Raising a lower bound a few operators at a time: 5 electrons in 4 orbitals of the radical [OH][Ga][SH]

The radical GaH₂OS (SMILES [OH][Ga][SH]). Bond lengths in Å: Ga–S 2.40. We keep 5 electrons in 4 delocalized ROHF/def2-SVP orbitals of the doublet, named by their main parts, and freeze the other 52. Filled in the mean field: 1 = σ(Ga–S) + sp(O), 2 = σ(Ga–S) − sp(O). Half filled: 3 = sp(Ga). Empty: 4 = σ*(Ga–S).

Let a_p and b_p remove an up and a down electron from orbital p, and E_pq = a_p†a_q + b_p†b_q. Then H = Σ h_pq E_pq + ½ Σ (pq|rs) (E_pq E_rs − δ_qr E_ps) is defined by these rounded integrals, with h_pq = h_qp and (pq|rs) = (qp|rs) = (rs|pq). Any others are set to zero. That can drop small repulsion integrals, apart from their mean field, which we add to h. With that and the rounding, this H is only a model of the active space. Energies are in millihartree.
h11 = −1798, h22 = −1823, h33 = −1284, h44 = −1152, h12 = 119, h13 = −25, h14 = −21, h23 = 24, h24 = −102, h34 = −63
(11|11) = 390, (11|22) = 389, (11|33) = 252, (11|44) = 323, (22|22) = 469, (22|33) = 246, (22|44) = 289, (33|33) = 362, (33|44) = 275, (44|44) = 321
(12|12) = 186, (13|13) = 25, (14|14) = 49, (23|23) = 26, (24|24) = 36, (34|34) = 38
(11|12) = −7, (11|13) = −15, (11|14) = −14, (11|23) = −34, (11|24) = 21, (11|34) = 34, (22|12) = −127, (22|13) = 13, (22|14) = −23, (22|23) = −36, (22|24) = 53, (22|34) = 8, (33|12) = 21, (33|13) = 21, (33|14) = 20, (33|23) = 37, (33|24) = 6, (33|34) = −25, (44|12) = 47, (44|13) = −14, (44|14) = 10, (44|23) = −6, (44|24) = 3, (44|34) = 22
(12|13) = −42, (12|14) = 7, (12|23) = 8, (12|24) = −52, (12|34) = 37, (13|14) = 18, (13|23) = 15, (13|24) = 22, (13|34) = −16, (14|23) = 22, (14|24) = 21, (14|34) = −12, (23|24) = 4, (23|34) = −17, (24|34) = −7

E₀ is the lowest energy of this finite-basis H for 5 electrons with total spin 1/2. ⟨H⟩ is linear in the moments γ_pq = ⟨E_pq⟩ and Γ(pq|rs) = ⟨E_pq E_rs⟩ − δ_qr γ_ps, the spin-free one- and two-electron reduced density matrices (RDMs). As H is real, we can take the state to be real, with γ_pq = γ_qp and Γ(pq|rs) = Γ(rs|pq) = Γ(qp|sr). Minimizing ⟨H⟩ over all values of the moments that meet a chosen set of necessary conditions is a semidefinite program, and gives a lower bound (the variational 2-RDM method, or bootstrap).

Our operators are the excitations E_pq, the triplet excitations M_pq = √6 b_p†a_q, the singlet pairs S_pq = b_q a_p + b_p a_q, the triplet pairs T_pq = √6 a_q a_p, the hole pairs S† and T†, and c_p = √2 a_p and c†. The square roots only clear fractions. Averaging a state over all directions of its spin leaves γ and Γ unchanged, so we always do so, for trial states too. Then γ and Γ determine the averages of our operators' products. Normal ordering gives
⟨E_pq†E_rs⟩ = δ_pr γ_qs + Γ(qp|rs)
⟨M_pq†M_rs⟩ = 3δ_pr γ_qs − Γ(qp|rs) − 2Γ(qs|rp)
⟨S_pq†S_rs⟩ = Γ(pr|qs) + Γ(ps|qr)
⟨T_pq†T_rs⟩ = Γ(pr|qs) − Γ(ps|qr)
For holes, add 2δ_pq w_rs + 2δ_rs w_pq − δ_ps w_rq − δ_rq w_ps to each Γ(pq|rs), where w = δ − γ.

The N-representability conditions that we impose are:
- Sum rules, two for the number of electrons and one for the total spin: Σ γ_pp = 5, Σ_r Γ(pq|rr) = 4γ_pq and Σ Γ(pq|qp) = −4.
- Box bounds: 0 ≤ γ_pp ≤ 2, 0 ≤ Γ(pp|qq) ≤ 4, and any other γ is within ±1 and Γ within ±2.
- ⟨A†A⟩ ≥ 0 for each single operator A above.
- The square O†O has ⟨O†O⟩ ≥ 0 for every real combination O of the operators in a chosen basis, so that their moment matrix ⟨A†B⟩ is positive semidefinite. It has a block for each type of operator, and the constant 1 counts as type E. Complete blocks give the P (S, T), Q (S†, T†) and G (E, M) conditions.

This H is small enough to diagonalize, so we do that first. To make a trial state, we take the main kets of the exact lowest state, and optimize and round their amplitudes. This trial state, which we don't normalize, gives an upper bound. In its kets, pq creates the singlet pair a_p†b_q† + a_q†b_p†, pp creates a_p†b_p†, and a lone p creates a_p†.
ψ = 500|11 22 3⟩ − 21|22 44 3⟩ − 18|11 34 2⟩ − 16|11 44 3⟩ − 16|22 34 1⟩ − 12|12 33 4⟩ + 12|12 44 3⟩ + 10|22 33 4⟩ − 9|11 24 3⟩ − 9|11 33 2⟩ − 8|22 33 1⟩ − 8|22 44 1⟩ − 5|11 44 2⟩ + 4|11 33 4⟩ − 4|14 22 3⟩
Its energy is U ≈ −5545.689, and its correlation energy, counted from its first ket, is 7.7. The orbitals hold 1.99, 1.99, 1.00 and 0.01 electrons, each rounded separately. By the gap we mean U minus the lower bound, and by a gain or loss a rise or fall of the lower bound. We also solve with complete blocks beforehand, and use that bound and E₀ to judge our progress and decide when to stop.

We start with the operators that come nearest to annihilating ψ, those whose ⟨A†A⟩ in ψ is under 0.5 times its average over all states with this number and spin:
Block E: E12, E13, E14, E21, E23, E24, E33, E34, E44
Block M: all but M31, M32, M33, M41, M42 and M43
Block S: S14, S24, S33, S34, S44
Block S†: all but S34† and S44†
Block T: T14, T24, T34
Block T†: all but T34†
Block c: c4
Block c†: c1†, c2†
The bound is then −6265.

At each step we look for single operators or small groups that would rule out the current minimizer, and shortlist them, mainly by cheap estimates that use ψ. We try each candidate by solving again, and keep the one that raises the bound most per operator. Those that we show or work through are picked afterwards: the winner, and a sample that favours large gains and violations. Choices are made before rounding, and ties or very near ties are broken arbitrarily. Gains, losses and computed bounds follow from the rounded gaps, so a very small gain or loss shows as zero. Moments, matrix entries, weights and other diagnostics are each rounded from unrounded values, so they can disagree in the last digits, or show as zero when small. Numbers are computed in floating point unless they are called proved. Proved bounds are rounded outwards, and the windows between them come from the printed numbers, as do percentages. By the minimizer we mean the optimal moments, taken near their analytic centre if they aren't unique.

The dual solution is a certificate: it writes ⟨H⟩ as the bound plus nonnegative terms, such as weighted squares. A term's slack is its value in ψ, so the slacks add up to the gap and show where the bound, or ψ, falls short. In a tight certificate, an operator's square can therefore have a large weight only if the operator nearly annihilates ψ. A certificate's split into squares isn't unique, so squares that we quote in different places can come from different splits.

Step 1. The gap is 719. We try 29 candidates, and show 13.
Slack in each block or other part of the certificate, leaving out any that rounds to zero: box bounds 711, E 3, M 3, S† 1, T 1.
Terms with most slack, taking at most one from each block: 49(2 + Γ(14|14)) has 94; 44(2 + Γ(13|24)) has 87; 44(2 + Γ(14|23)) has 87.
(a) The minimizer has Γ(23|24) = −2 (−0.01 in ψ; coefficient 8 in ⟨H⟩, counting every term with this moment), γ22 = 2.00, γ44 = 0.00, Γ(22|33) = 2.00, Γ(22|44) = 0.00, Γ(23|32) = −1.00 and Γ(24|42) = 0.00. For O = M24 − 0.8 M32,
⟨O†O⟩ = [3γ44 − 2Γ(22|44) − Γ(24|42)] + 0.64[3γ22 − 2Γ(22|33) − Γ(23|32)] + 4.8Γ(23|24) = 0.00 + 1.92 − 9.60 = −7.68, against 1.9 in ψ.
Adding M32 would constrain Γ(13|24), Γ(14|23), Γ(23|34) and Γ(23|24), whose box-bound terms have slack 87 + 87 + 66 + 16 = 256. It gains 198.
(b) The minimizer has Γ(23|24) = −2 (−0.01 in ψ; coefficient 8 in ⟨H⟩) and Γ(13|14) = −2 (−0.02 in ψ; coefficient 36 in ⟨H⟩). For A = S34†, B = S11† and C = S22†,
⟨A†A⟩ = 2 − γ33 − γ44 + Γ(33|44) + Γ(34|43) = 1.00
⟨A†B⟩ = 2Γ(13|14) = −4, ⟨B†B⟩ = 4 − 4γ11 + 2Γ(11|11) = 0.00
⟨A†C⟩ = 2Γ(23|24) = −4, ⟨B†C⟩ = 2Γ(12|12) = 0, ⟨C†C⟩ = 4 − 4γ22 + 2Γ(22|22) = 0.00
So O = A + 0.8B + 0.8C has ⟨O†O⟩ = −12, against 0.9 in ψ.
Adding S34† would constrain Γ(13|24), Γ(14|23), Γ(13|14), Γ(23|34) and 2 more, whose box-bound terms have slack 87 + 87 + 71 + 66 + 79 = 390. It gains 392.
(c) The minimizer has Γ(14|24) = −2 (−0.05 in ψ; coefficient 42 in ⟨H⟩) and Γ(14|14) = −2 (−0.08 in ψ; coefficient 49 in ⟨H⟩). For A = M14, B = M24 and C = M41,
⟨A†A⟩ = 3γ44 − 2Γ(11|44) − Γ(14|41) = 0.00
⟨A†B⟩ = −2Γ(12|44) − Γ(14|42) = 0.00, ⟨B†B⟩ = 3γ44 − 2Γ(22|44) − Γ(24|42) = 0.00
⟨A†C⟩ = −3Γ(14|14) = 6, ⟨B†C⟩ = −3Γ(14|24) = 6, ⟨C†C⟩ = 3γ11 − 2Γ(11|44) − Γ(14|41) = 6.00
So O = A + B − C has ⟨O†O⟩ = −18, against 5.2 in ψ.
Adding M41 would constrain Γ(14|14), Γ(13|24), Γ(14|23), Γ(14|24) and 2 more, whose box-bound terms have slack 94 + 87 + 87 + 82 + 119 = 469. It gains 416.
Gains from other candidates: E31 → 219; E32 → 168; E41 → 374; E41 and E42 → 573; M41 and M42 → 576; M42 → 320; S12 → 254; S13 → 110; S22 → 86; T34† → 110.
We keep M41, which moves an electron from σ(Ga–S) + sp(O) to σ*(Ga–S) and flips its spin. The new certificate has M41 in the square of M23 + 0.74 M14 + 0.64 M24 − 0.28 M41 + …, with weight 40, and its cross terms with M41 supply all of the coefficient 44 of Γ(13|24) in ⟨H⟩.

Step 2. The gap is 303. We try 31 candidates, and show 11.
Terms with most slack: 36(2 + Γ(24|24)) has 70; 34(2 − Γ(23|34)) has 66; 32(2 − Γ(13|34)) has 63.
(a) The minimizer has Γ(14|23) = −2 (−0.02 in ψ; coefficient 44 in ⟨H⟩) and Γ(13|24) = 0.59 (−0.02 in ψ; coefficient 44 in ⟨H⟩). For A = T12† and B = T34†,
⟨A†A⟩ = 6 − 3γ11 − 3γ22 + Γ(11|22) − Γ(12|21) = 0.00
⟨A†B⟩ = Γ(13|24) − Γ(14|23) = 2.59, ⟨B†B⟩ = 6 − 3γ33 − 3γ44 + Γ(33|44) − Γ(34|43) = 2.82
So O = A − 0.6B has ⟨O†O⟩ = −2.1, against 1.1 in ψ.
Adding T34† would constrain Γ(23|34), Γ(13|34) and Γ(14|23), whose box-bound terms have slack 66 + 63 + 43 = 172. It gains 139.
(b) The minimizer has Γ(23|24) = −2 (−0.01 in ψ; coefficient 8 in ⟨H⟩). For A = S22† and B = S34†,
⟨A†A⟩ = 4 − 4γ22 + 2Γ(22|22) = 0.00
⟨A†B⟩ = 2Γ(23|24) = −4, ⟨B†B⟩ = 2 − γ33 − γ44 + Γ(33|44) + Γ(34|43) = 0.97
So O = A + 0.9B has ⟨O†O⟩ = −6.4, against 0.78 in ψ.
Adding S34† would constrain Γ(23|34), Γ(13|34), Γ(14|23) and Γ(23|24), whose box-bound terms have slack 66 + 63 + 43 + 16 = 188. It gains 195.
Gains from other candidates: E31 → 76; E43 → 150; M31 → 99; M33 → 128; M42 → 160; M43 → 127; T12, T13 and T23 → 139; T13 → 51; T23 → 52.
We keep S34†, which puts a singlet pair into sp(Ga) and σ*(Ga–S).

Step 3. The gap is 108.1. We try 25 candidates, and show 7.
(a) The minimizer has Γ(24|24) = −2 (−0.06 in ψ; coefficient 36 in ⟨H⟩), γ22 = 1.98, γ44 = 0.03 and Γ(24|42) = −0.02. For O = E24 + 0.6 E42,
⟨O†O⟩ = [γ44 + Γ(24|42)] + 0.36[γ22 + Γ(24|42)] + 1.2Γ(24|24) = 0.01 + 0.71 − 2.40 = −1.68, against 0.64 in ψ.
Adding E42 would constrain Γ(24|24) and Γ(24|34), whose box-bound terms have slack 70 + 28 = 98. It gains 92.5.
(b) The minimizer has Γ(22|22) = 1.97 and Γ(44|44) = 0.02. For O = S22† + 0.6 S44†,
⟨O†O⟩ = [4 − 4γ22 + 2Γ(22|22)] + 0.36[4 − 4γ44 + 2Γ(44|44)] + 2.4Γ(24|24) = 0.02 + 1.41 − 4.80 = −3.37, against 1.3 in ψ.
Adding S44† would constrain Γ(24|24) and Γ(24|34), whose box-bound terms have slack 70 + 28 = 98. It gains 103.7.
Gains from other candidates: E43 → 28.8; M42 → 98.1; M43 → 29.9; S22 → 62.5; S23 → 27.6.
We keep S44†, which puts a singlet pair into σ*(Ga–S).

If a square averages to −v at the minimizer, forcing it up to zero should raise the bound by about kv²/2, where k is its stiffness. A new operator often gains more than that, since it allows other squares too. One extra solve gives the stiffness of every square: 1/k = gᵀ(∇²Φ)⁻¹g, where g is the gradient of that average with respect to the independent moments, and Φ = −μ Σ log det is the interior-point solver's barrier, summed over the blocks and scalar inequalities, at the central path's point with μ = gap/200. These estimates can be a poor guide, so we leave them out at steps where box bounds account for much of the gap, and out of a step's table, or its set of worked examples, if that has an estimate far above the gap.

Step 4. The gap is 4.44. We try 21 candidates, and show 12.
Slack by part: E 0.95, M 0.35, S 0.50, S† 2.55, T† 0.09.
Terms with most slack: the square of S11† + 0.9 S12† + 0.8 S22† + 0.75 S14† + … with weight 48 has 1.4; the square of E34 + 0.25 E23 − 0.24 E13 + 0.2 E44 + … with weight 69 has 0.6.
(a) The minimizer has Γ(23|34) = 0.121 (0.06 in ψ; coefficient −34 in ⟨H⟩), γ24 = 0.055 (0.00 in ψ; coefficient −204 in ⟨H⟩), Γ(34|43) = −0.019 (−0.003 in ψ; coefficient 38 in ⟨H⟩), γ22 = 1.99, γ44 = 0.020 and Γ(23|32) = −0.99. For O = E34 − 0.2 E32,
⟨O†O⟩ = [γ44 + Γ(34|43)] + 0.04[γ22 + Γ(23|32)] − 0.4[γ24 + Γ(23|34)] = 0.001 + 0.040 − 0.070 = −0.029, against 0.028 in ψ.
Adding E32 would give the enlarged matrix the lowest eigenvalue −0.032, whose eigenvector's square has stiffness 800, which suggests a gain of 0.41. It gains 1.33.
(b) The minimizer has Γ(13|34) = 0.12 (0.04 in ψ; coefficient −32 in ⟨H⟩) and Γ(23|34) = 0.12 (0.06 in ψ; coefficient −34 in ⟨H⟩). For A = M14, B = M24, C = M33 and D = M41,
⟨A†A⟩ = 3γ44 − 2Γ(11|44) − Γ(14|41) = 0.028
⟨A†B⟩ = −2Γ(12|44) − Γ(14|42) = 0.023, ⟨B†B⟩ = 3γ44 − 2Γ(22|44) − Γ(24|42) = 0.023
⟨A†C⟩ = −2Γ(13|34) − Γ(14|33) = −0.295, ⟨B†C⟩ = −2Γ(23|34) − Γ(24|33) = −0.29, ⟨C†C⟩ = 3γ33 − 3Γ(33|33) = 2.99
⟨A†D⟩ = −3Γ(14|14) = 0.34, ⟨B†D⟩ = −3Γ(14|24) = 0.21, ⟨C†D⟩ = −2Γ(13|34) − Γ(14|33) = −0.30, ⟨D†D⟩ = 3γ11 − 2Γ(11|44) − Γ(14|41) = 5.93
So O = A + 0.8B + 0.2C − 0.1D has ⟨O†O⟩ = −0.042, against 0.091 in ψ.
Adding M33 would give eigenvalue −0.038 and stiffness 1400, so we expect 1.0. It gains 1.59.
(c) The minimizer has γ24 = 0.06 (0.00 in ψ; coefficient −204 in ⟨H⟩) and Γ(23|34) = 0.12 (0.06 in ψ; coefficient −34 in ⟨H⟩). For A = T23† and B = T34†,
⟨A†A⟩ = 6 − 3γ22 − 3γ33 + Γ(22|33) − Γ(23|32) = 0.000
⟨A†B⟩ = 3γ24 + Γ(23|34) − Γ(24|33) = 0.24, ⟨B†B⟩ = 6 − 3γ33 − 3γ44 + Γ(33|44) − Γ(34|43) = 2.97
So O = A − 0.1B has ⟨O†O⟩ = −0.018, against 0.025 in ψ.
Adding T34† would give eigenvalue −0.041 and stiffness 680, so we expect 0.57. It gains 1.10.
Gains from other candidates: the constant → 0.41; E31 → 1.35; E31 and E32 → 2.51; E42 → 0.36; E43 → 0.07; M43 → 0.62; S12 → 0.61; S13 and S23 → 1.94; S22 → 0.33.
We keep M33, which flips the spin in sp(Ga).

Step 5. The gap is 2.854. We try 23 candidates, and show 6.
Slack by part: E 0.18, M 1.34, S 0.29, S† 1.02, T† 0.02.
Terms with most slack: the square of M14 + 0.74 M24 + 0.64 M12 + 0.64 M11 + … with weight 34 has 1.2; the square of S22† + 0.99 S11† + 0.89 S12† − 0.65 S13† + … with weight 58 has 0.7; the square of S14 + 0.83 S24 − 0.44 S34 + 0.1 S33 with weight 78 has 0.24.
add | lowest eigenvector of the enlarged matrix | eigenvalue −v | eigenvector's square in ψ | k | kv²/2 | gain
E31 | 0.9 E34 − 0.4 E24 + 0.2 E14 − 0.1 E31 + … | −0.011 | 0.010 | 1300 | 0.079 | 0.288
E32 | 0.9 E34 + 0.3 E14 − 0.1 E32 − 0.1 E12 + … | −0.016 | 0.013 | 1400 | 0.18 | 0.442
M32 | 0.9 M14 + 0.3 M44 + 0.2 M13 − 0.04 M32 + … | −0.0032 | 0.010 | 3300 | 0.017 | 0.046
M42 | 0.8 M24 + 0.5 M14 + 0.3 M44 − 0.06 M42 + … | −0.019 | 0.015 | 6000 | 1.1 | 0.941
S12, S13, S23 | 0.8 S34 + 0.4 S44 + 0.2 S33 − 0.1 S14 + … | −0.031 | 0.013 | 1200 | 0.58 | 0.940
T34† | 0.7 T12† − 0.6 T23† − 0.4 T13† + 0.08 T34† + … | −0.014 | 0.017 | 320 | 0.031 | 0.099
We keep M42, which moves an electron from σ(Ga–S) − sp(O) to σ*(Ga–S) and flips its spin. To see why M24 and M42 go together, note that M24|11 44 3⟩ = −M42|11 22 3⟩. These kets have amplitudes −16 and 500 in ψ, so they cancel in M24 − 0.032 M42. Its square averages to 0.0095 in ψ, against 0.016 for M24 alone.

Step 6. The gap is 1.913. We try 22 candidates, and show 6.
add | eigenvector | −v | in ψ | k | kv²/2 | gain
E11 | 0.8 E34 − 0.4 E33 + 0.3 E24 + 0.2 E11 + … | −0.0010 | 0.0028 | 43000 | 0.022 | 0.034
E31 | 0.9 E34 + 0.3 E14 + 0.2 E12 − 0.08 E31 + … | −0.0043 | 0.0064 | 9100 | 0.084 | 0.129
E31, E32 | E34 − 0.09 E32 − 0.09 E31 + 0.06 E14 + … | −0.012 | 0.0067 | 4900 | 0.35 | 0.400
E43 | 0.6 E14 + 0.6 E34 + 0.5 E23 − 0.07 E43 + … | −0.0016 | 0.0067 | 16000 | 0.020 | 0.047
M43 | 0.6 M14 + 0.4 M23 + 0.4 M24 + 0.06 M43 + … | −0.011 | 0.012 | 3800 | 0.23 | 0.425
S13, S23 | 0.9 S34 + 0.4 S44 + 0.2 S33 − 0.1 S13 + … | −0.014 | 0.015 | 1800 | 0.18 | 0.305
We keep M43, which moves an electron from sp(Ga) to σ*(Ga–S) and flips its spin.

Step 7. The gap is 1.488. We try 20 candidates, and show 6.
Slack by part: E 0.05, M 0.87, S 0.23, S† 0.32, T† 0.02.
add | eigenvector | −v | in ψ | k | kv²/2 | gain
E31, E32 | E34 + 0.1 E24 − 0.08 E32 + 0.07 E21 + … | −0.0079 | 0.0048 | 7200 | 0.22 | 0.217
E32 | 0.9 E34 + 0.3 E24 + 0.2 E21 − 0.07 E32 + … | −0.0036 | 0.0054 | 11000 | 0.071 | 0.065
M31 | 0.7 M24 + 0.5 M14 + 0.3 M13 − 0.04 M31 + … | −0.0050 | 0.0039 | 9900 | 0.12 | 0.284
S11 | 0.7 S14 + 0.6 S24 − 0.2 S33 − 0.015 S11 + … | −0.00051 | 0.00092 | 190000 | 0.025 | 0.042
S12 | 0.7 S34 − 0.5 S14 − 0.4 S24 + 0.024 S12 + … | −0.00087 | 0.0017 | 160000 | 0.061 | 0.067
S23 | 0.9 S34 − 0.4 S33 + 0.2 S24 − 0.06 S23 + … | −0.0027 | 0.0032 | 13000 | 0.047 | 0.103
We keep M31, which moves an electron from σ(Ga–S) + sp(O) to sp(Ga) and flips its spin.

Step 8. The gap is 1.204. We try 18 candidates, and show 7.
(a) The minimizer has Γ(13|24) = −0.08 (−0.02 in ψ; coefficient 44 in ⟨H⟩) and Γ(14|23) = 0.02 (−0.02 in ψ; coefficient 44 in ⟨H⟩). For A = T12† and B = T34†,
⟨A†A⟩ = 6 − 3γ11 − 3γ22 + Γ(11|22) − Γ(12|21) = 0.0020
⟨A†B⟩ = Γ(13|24) − Γ(14|23) = −0.103, ⟨B†B⟩ = 6 − 3γ33 − 3γ44 + Γ(33|44) − Γ(34|43) = 2.97
So O = A + 0.03B has ⟨O†O⟩ = −0.0015, against 0.0027 in ψ.
Adding T34† would give eigenvalue −0.0032 and stiffness 2200, so we expect 0.011. It gains 0.018.
(b) The minimizer has Γ(13|24) = −0.08 (−0.02 in ψ; coefficient 44 in ⟨H⟩) and Γ(12|44) = −0.0120 (−0.0104 in ψ; coefficient 94 in ⟨H⟩). For A = M14, B = M24, C = M32 and D = M41,
⟨A†A⟩ = 3γ44 − 2Γ(11|44) − Γ(14|41) = 0.0250
⟨A†B⟩ = −2Γ(12|44) − Γ(14|42) = 0.01891, ⟨B†B⟩ = 3γ44 − 2Γ(22|44) − Γ(24|42) = 0.0216
⟨A†C⟩ = −2Γ(13|24) − Γ(14|23) = 0.133, ⟨B†C⟩ = −3Γ(23|24) = 0.027, ⟨C†C⟩ = 3γ22 − 2Γ(22|33) − Γ(23|32) = 2.98
⟨A†D⟩ = −3Γ(14|14) = 0.287, ⟨B†D⟩ = −3Γ(14|24) = 0.136, ⟨C†D⟩ = −2Γ(12|34) − Γ(14|32) = 0.01, ⟨D†D⟩ = 3γ11 − 2Γ(11|44) − Γ(14|41) = 5.95
So O = A − 0.6B − 0.04C − 0.04D has ⟨O†O⟩ = −0.0014, against 0.0031 in ψ.
Adding M32 would give eigenvalue −0.0062 and stiffness 14000, so we expect 0.27. It gains 0.485.
Gains from other candidates: E22 → 0.095; E31 and E32 → 0.267; E32 → 0.144; E42 → 0.101; S13 and S23 → 0.222.
We keep M32, which moves an electron from σ(Ga–S) − sp(O) to sp(Ga) and flips its spin.

Step 9. The gap is 0.719. We try 17 candidates, and show 8.
Slack by part: E 0.01, M 0.31, S 0.19, S† 0.18, T† 0.03.
Terms with most slack: the square of M14 + 0.8 M24 + 0.36 M44 + 0.21 M13 + … with weight 57 has 0.17; the square of S34 − 0.69 S33 − 0.31 S14 − 0.27 S24 + … with weight 57 has 0.15; the square of S12† − 0.64 S14† − 0.4 S24† − 0.36 S23† + … with weight 163 has 0.14.
(a) The minimizer has Γ(34|43) = −0.010 (−0.003 in ψ; coefficient 38 in ⟨H⟩) and Γ(23|34) = 0.072 (0.057 in ψ; coefficient −34 in ⟨H⟩). For A = S34, B = S23 and C = S13,
⟨A†A⟩ = Γ(33|44) + Γ(34|43) = 0.0066
⟨A†B⟩ = Γ(23|34) + Γ(24|33) = 0.078, ⟨B†B⟩ = Γ(22|33) + Γ(23|32) = 1.00
⟨A†C⟩ = Γ(13|34) + Γ(14|33) = 0.071, ⟨B†C⟩ = Γ(12|33) + Γ(13|32) = 0.00, ⟨C†C⟩ = Γ(11|33) + Γ(13|31) = 1.00
So O = A − 0.1B − 0.07C has ⟨O†O⟩ = −0.0040, against 0.0071 in ψ.
Adding S13 and S23 would give eigenvalue −0.0065 and stiffness 6100, so we expect 0.13. They gain 0.226, and separately they gain 0.082 and 0.099.
(b) The minimizer has γ44 = 0.0146 (0.0137 in ψ). For A = T23†, B = T14† and C = T34†,
⟨A†A⟩ = 6 − 3γ22 − 3γ33 + Γ(22|33) − Γ(23|32) = 0.00543
⟨A†B⟩ = Γ(12|43) − Γ(13|42) = −0.00454, ⟨B†B⟩ = 6 − 3γ11 − 3γ44 + Γ(11|44) − Γ(14|41) = 0.00494
⟨A†C⟩ = 3γ24 + Γ(23|34) − Γ(24|33) = 0.088, ⟨B†C⟩ = −3γ13 + Γ(13|44) − Γ(14|43) = −0.021, ⟨C†C⟩ = 6 − 3γ33 − 3γ44 + Γ(33|44) − Γ(34|43) = 2.97
So O = A + 0.8B − 0.02C has ⟨O†O⟩ = −0.00033, against 0.0020 in ψ.
Adding T34† would give eigenvalue −0.00038 and stiffness 23000, so we expect 0.002. It gains 0.005.
(c) The minimizer has Γ(34|43) = −0.010 (−0.003 in ψ; coefficient 38 in ⟨H⟩) and Γ(23|34) = 0.072 (0.057 in ψ; coefficient −34 in ⟨H⟩). For A = E34 and B = E32,
⟨A†A⟩ = γ44 + Γ(34|43) = 0.0051
⟨A†B⟩ = γ24 + Γ(23|34) = 0.079, ⟨B†B⟩ = γ22 + Γ(23|32) = 1.00
So O = A − 0.08B has ⟨O†O⟩ = −0.0011, against 0.0080 in ψ.
Adding E32 would give eigenvalue −0.0030 and stiffness 6900, so we expect 0.031. It gains 0.038.
Gains from other candidates: E22 → 0.029; E31 and E32 → 0.143; S12, S13 and S23 → 0.265; S13 → 0.082; S23 → 0.099.
We keep S13 and S23.

With 10 operators added, the bound is −5546.182 and the gap is 0.493. We stop here, because little is left to gain in this way.

To judge what completing one block would gain, we can add up kv²/2 over the negative eigenvectors that it would have at the last minimizer:
block | lowest eigenvalue | Σ kv²/2 | gain
E | −0.0011 | 0.024 | 0.034
S | −0.00082 | 0.015 | 0.065
T | 0.0013 | 0 | 0.000
T† | −0.000058 | <0.001 | 0.002
Completing every block, which gives all of P, Q and G, would leave a gap of 0.413. Adding the T1 and T2 conditions as well, ⟨O†O + OO†⟩ ≥ 0 for every cubic O, would leave 0.030.

A cheaper search takes the candidate with the highest score per operator at each step, without trying the others. Let −v be the lowest eigenvalue that the candidate's block would have at the minimizer, and s the average in ψ of that eigenvector's square. To offset the factors √6, we divide the violations in blocks M, T and T† by 3 before comparing them. From the same start, each score picks up to 10 operators, and stops sooner if it finds no candidate that fits. These are its picks, and the gap after each:
By the violation v: S44† → 395; S34† → 4.47; E31 → 3.15; E32 → 2.020; S11 → 1.791; S12 and S22 → 1.439; S13 → 1.352; S23 → 1.263; E41 → 1.243.
By the relative violation v/(v + s): S34† → 327; S13 → 279.6; S23 → 250.5; S12 → 168.6; S44† → 2.241; S11 → 1.696; S22 → 1.279; E41 → 1.278; E22 → 1.277; E11 → 1.275.
By their product v²/(v + s): S34† → 327; S44† → 4.47; E31 and E32 → 2.020; S11, S12 and S22 → 1.439; S13 and S23 → 1.263; E41 → 1.243.
The search above left 0.493 after 10 operators.

The sum-of-squares certificate for the conditions that we chose, rounded to rational numbers and verified in exact arithmetic, proves E₀ ≥ −5546.182. These are some of its main squares:
weight | operator | slack
268 | S12† − 0.49 S22† − 0.23 S24† − 0.21 S14† + … | 0.048
119 | S14† + 0.57 S23† − 0.49 S22† − 0.49 S11† + … | 0.009
78 | M14 + 0.62 M24 + 0.28 M23 − 0.27 M21 + … | 0.131
72 | S34 − 0.57 S33 − 0.21 S44 − 0.12 S14 + … | 0.091
53 | T23† − 0.8 T13† − 0.42 T24† + 0.3 T14† + … | 0.019
21 | M24 − 0.61 M22 − 0.47 M11 + 0.43 M13 + … | 0.015
The operator S12† − 1.1 S22† puts an electron into the combination of orbitals φ1 − 1.1φ2 (where φ_p is orbital p), which already holds 2.00 electrons. So its square averages to only 0.0014 in ψ, against 0.0046 for S12† alone.
Since S14† puts an electron into the nearly full σ(Ga–S) + sp(O), it nearly annihilates ψ, and its square averages to only 0.0015 there.
Since M14 puts an electron into the nearly full σ(Ga–S) + sp(O), it nearly annihilates ψ, and its square averages to only 0.021 there.

With the trial state, we have proved −5546.182 ≤ E₀ ≤ −5545.688, a window of 0.494, or 6.4% of ψ's correlation energy. Our earlier diagonalization gave E₀ ≈ −5545.718, so the lower bound is off by 0.464 and the upper by 0.030.